The one-dimensional exponential model of C³⁺

Three electrons on a continuous line repel by w(r) = exp(−r/2), in atomic units. A nucleus of charge 6 attracts each with v(x) = −6 exp(−|x|/2). E is the lowest doublet, and E′ the lowest quartet.

Bounds, including those on v, orbital energies and Onsager's cost, are rounded outwards (lower ones down, upper ones up). Gaps and the percentage recovered come from the printed numbers.

Cutting the line at ±8 with Neumann conditions can only lower E, and v ≥ −0.110 outside. With one, two or three electrons out there, their repulsion dropped and the rest bounded as below, the energy is at least −8.215 − 0.110 = −8.325, −4.485 − 2 × 0.110 = −4.705 or −3 × 0.110 = −0.330. So a lower bound for |x| < 8 holds on the whole line, up to −8.325.

At the nucleus, v(0) = −6. Inside the cuts, orbitals 1 to 6 have energies of at least −4.485, −2.789, −1.892, −1.208, −0.751, −0.413. Dropping w gives E ≥ −2 × 4.485 − 2.789 = −11.759.

Onsager: w is positive definite, so the three electrons with countercharge 2.1 at 0 have energy ≥ 0, self-terms included. In place of their repulsion, v becomes −3.9 exp(−|x|/2), at a cost of ½(3 + 2.1²)w(0) ≤ 3.705. The new levels inside the cuts give E ≥ −2 × 2.782 − 1.564 − 3.705 = −10.833, recovering 50% of w's effect (about 1.86).

A preliminary trial state gives E ≤ −9.9. Bazley's inequality w ≥ P[P(w + c)⁻¹P]⁻¹P − c holds for any projection P and shift c > 0. If P keeps the orbital products with energy under the cutoff −9.9 + 3c, all others stay at or above −9.9, and a finite matrix gives the bound. Projected singly, the pairs in the orbitals (1,1,2), even or odd under exchange, would trade means for harmonic means:
pair | number | ⟨w⟩ | 1/⟨1/(w + 0.15)⟩ − 0.15
(1,1) even | 1 | 0.760 | 0.728
(1,2) odd | 1.5 | 0.610 − 0.079 ≈ 0.531 | 0.496
(1,2) even | 0.5 | 0.610 + 0.079 ≈ 0.689 | 0.640
First order is about −11.759 + 0.760 + 1.5 × 0.531 + 0.5 × 0.689 ≈ −9.858. The cutoff −9.45 keeps five doublets and gives −9.959. The best trial state's main configurations in the first eight orbitals have these uncertified weights.
orbitals | energy | in that matrix's lowest state | in the best trial state
(1,1,2) | −2 × 4.485 − 2.789 = −11.759 | 0.9834 | 0.9721
(1,1,4) | −2 × 4.485 − 1.208 = −10.178 | 0.0166 | 0.0190
(1,2,3) | −4.485 − 2.789 − 1.892 = −9.166 | left out | 0.0075
(1,1,6) | −2 × 4.485 − 0.413 = −9.383 | left out | 0.0006
(1,2,5) | −4.485 − 2.789 − 0.751 = −8.025 | left out | 0.0002
all others | – | under 0.0005 | 0.0006

Rayleigh–Ritz with walls at ±8 gives upper bounds, and gaps are relative to w's effect, 1.86.
c | cutoff | Neumann states | lower | upper | gap | time
0.15 | −9.45 | 5 | −9.959 | −9.881 | 4.2% | 40 ms
0.5 | −8.4 | 14 | −9.923 | −9.900 | 1.2% | 50 ms
1 | −6.9 | 36 | −9.9094 | −9.9023 | 0.38% | 60 ms
2 | −3.9 | 181 | −9.9050 | −9.9033 | 0.091% | 0.10 s
3 | −0.9 | 570 | −9.90416 | −9.90349 | 0.036% | 0.28 s
So −9.90416 ≤ E ≤ −9.90349. The trial state has ⟨Σw⟩ ≈ 1.80 and largest natural occupations 1.997, 1.000, 0.003, under 0.001.

The same method encloses the other state.
state | bound without w (inside the cuts) | main orbitals and weight | lower | upper | minus E
lowest quartet | −9.166 | (1,2,3), 96% | −7.875089 | −7.875042 | [2.028401, 2.029118]

Heavier nuclei give:
nuclear charge | E | E′ − E
7 | [−12.11972, −12.11895] | [2.38456, 2.38560]
8 | [−14.37703, −14.37617] | [2.72559, 2.72678]
10 | [−18.9877, −18.9865] | [3.37084, 3.37216]